Second-order bounds on the dipole moment μ_z of GeN⁻

GeN⁻ has a bond of 1.68 Å, with z pointing from Ge to N. Ĥ is the Coulomb Hamiltonian of 10 electrons (30 more are frozen) in 8 orbitals: 8σ² 9σ² 10σ² 4π⁴ of Hartree–Fock (RHF) in aug-cc-pVDZ, and the 3 virtual combinations closest to the STO-3G space. Its rounded integrals define a finite-basis problem, not the continuum one. Energies are in Eh, with totals counted from E(RHF) = −2129.731 Eh. The Fock levels are 8σ −0.762 (72% on N), 9σ −0.319 (58% on Ge), 10σ −0.146 (52% on Ge), 4π −0.115 (62% on N), 5π 0.407 (63% on Ge) and 11σ 0.724 (64% on Ge). Percentages are uncertified weights of orbitals on atoms and, below, of vectors in excitations i → a of the RHF determinant (only the largest are listed).

ψ is the lowest of 328 ¹A₁ states (in C₂v), and A is the dipole moment μ_z, Σqz over all charges q, about the centre of nuclear charge (in D). Operators are projected on these states. Enclose ⟨A⟩ in ψ with a width quadratic in the error of the trial states φ: configuration interaction truncated by excitation rank. A sharp floor under the second level may be used. Bounds are rounded outwards. Widths are taken from the printed bounds; other table entries, intermediate steps and diagnostics use unrounded values.

As exceptions, shares of the width and ratios quoted in the text come from the printed numbers. The bound s on the sine of φ's angle to ψ is rounded up.

The one-electron matrix of A has the rounded eigenvalues −8.67, −6.4 (×2), −4.8, −0.87, 1.01 (×2), 5.34, and the frozen electrons add 27.17. Filling the unrounded ones from either end with 5 pairs gives A₋ = −27.2 ≤ A ≤ A₊ = 30.6. The second ¹A₁ level (94% 4π → 5π), rounded down, is β = 0.132. A verified Cholesky factorization of Ĥ − β plus a rank-one term proves that only ψ lies below it (this step needs the whole matrix, and is not timed below). Let E and a be the means in φ, r = (Ĥ − E)φ, σ = ‖r‖ and f = (A − a)φ. By Temple and Eckart, the sine of φ's angle to ψ is at most s = σ/√(σ² + (β − E)²).

For x ⊥ φ, subtracting [Ĥ, |x⟩⟨φ| − |φ⟩⟨x|] from A leaves ⟨A⟩ unchanged since ψ is an eigenstate (the hypervirial theorem). In φ, the mean becomes a′ = a − 2⟨r, x⟩ and the spread ρ = ‖f − Kx‖, where K is Ĥ − E projected off φ. Splitting ψ along and across φ then puts ⟨A⟩ between a′ ∓ 2sρ + s²(A∓ − a′ ∓ 2σ‖x‖), and solving Kx ≈ f removes the term linear in s.

CISDTQ5 has E = −0.1123 and σ = 0.01611, so s = 0.01611/√(0.01611² + 0.2443²) ≈ 0.066. It has a = −4.036, ‖f‖ = 6.145 and ⟨r, f⟩ = −0.00136. On f, K has mean 0.65428 and root mean square 0.67328, so the best multiple is x = (0.65428/0.67328²) f = 1.44 f, with ρ = 6.145×√(1 − (0.65428/0.67328)²) ≈ 1.45. With x minimizing ρ among m vectors f, Kf, …:
m | ms | ρ | ‖x‖ | a′ | 2sρ | lower | upper
0 | – | 6.15 | 0 | −4.036 | 0.809 | −5.0 | −3.0
1 | 2 | 1.45 | 8.87 | −4.032 | 0.191 | −4.33 | −3.68
2 | 6 | 0.905 | 9.49 | −4.026 | 0.119 | −4.25 | −3.75
4 | 9 | 0.386 | 10.1 | −4.030 | 0.0508 | −4.19 | −3.82
8 | 14 | 0.0208 | 10.4 | −4.029 | 0.00274 | −4.14 | −3.87
16 | 19 | 0.000138 | 10.4 | −4.029 | 1.81×10⁻⁵ | −4.14 | −3.87

At m = 8 the bounds are −4.029 − 0.00274 − 0.00433×(23.17 + 0.33) and −4.029 + 0.00274 + 0.00433×(34.63 + 0.33). The two terms in ρ are then 2.0% of the width, against 81% at m = 0. The last x is 64% 4π → 5π, 14% 10σ → 11σ and 6.8% 4π³ → 5π³, and its largest contributions to a′ − a are 0.0039 (10σ² 4π⁴ → 5π⁴ 11σ²), 0.0022 (8σ 10σ 4π⁴ → 5π⁴ 11σ²) and 0.00059 (8σ² 4π⁴ → 5π⁴ 11σ²).

Diagonalization gives −4.03, from which these errors are counted. Each row uses the first m within 15% of its best width, and the last column divides its width by 0.576, the distance from RHF's −4.605 to the uncertified true −4.029 (A₋ or A₊ marks a bound no better than that):
φ | dimension | σ | s | error of a | of the last a′ | width at m = 0 | m used | lower | upper | relative width
RHF | 1 | 0.386 | 0.947 | −0.58 | 0.074 | 58 | 0 | A₋ | A₊ | 100
CISD | 44 | 0.151 | 0.542 | 0.094 | −0.048 | 32 | 4 | −13 | 8 | 36
CISDT | 127 | 0.128 | 0.478 | −0.19 | −0.012 | 26 | 4 | −11 | 6 | 30
CISDTQ | 251 | 0.0424 | 0.172 | 0.034 | −0.0032 | 6.0 | 8 | −4.8 | −2.9 | 3.3
CISDTQ5 | 309 | 0.0161 | 0.0658 | −0.0072 | −0.00032 | 2.0 | 8 | −4.14 | −3.87 | 0.47

For RHF the commutator gains less than 15%. From CISD to CISDTQ5, s falls 8.2-fold, the plain width 16-fold and the corrected one 78-fold. The RHF value, −4.605, is first excluded by CISDTQ5, and that proves that correlation in this space raises ⟨A⟩ by 0.46 to 0.74 D. ⟨A⟩ is negative, as CISDTQ is the first to prove. Of the uncertified shift, 0.576, changes of occupation (chiefly 9σ −0.014, 10σ −0.025, 4π −0.149, 5π +0.164 and 11σ +0.035) supply 0.453. The other 0.123 is off-diagonal, A_pq times the density matrix, with its largest terms from 4π–5π (4×3.43×0.0202 ≈ 0.28) and 10σ–11σ (2×3.27×(−0.0182) ≈ −0.12).

Changing Ge–N from 1.68 Å, with new orbitals, CISDTQ5 gives:
Ge–N | RHF | range | s | m | ρ | a′ | lower | upper
1.50 Å | −3.78 | [−24.5, 29.4] | 0.042 | 8 | 0.014 | −3.348 | −3.386 | −3.290
2.00 Å | −5.98 | [−31.6, 33.5] | 0.13 | 8 | 0.046 | −5.1 | −5.6 | −4.4
2.30 Å | −7.14 | [−35.3, 36.9] | 0.18 | 8 | 0.12 | −5.9 | −6.9 | −4.4
2.70 Å | −8.55 | [−40, 42.5] | 0.24 | 8 | 0.27 | −6.7 | −8.7 | −3.8

So ⟨A⟩ falls at each step up to 2.00 Å.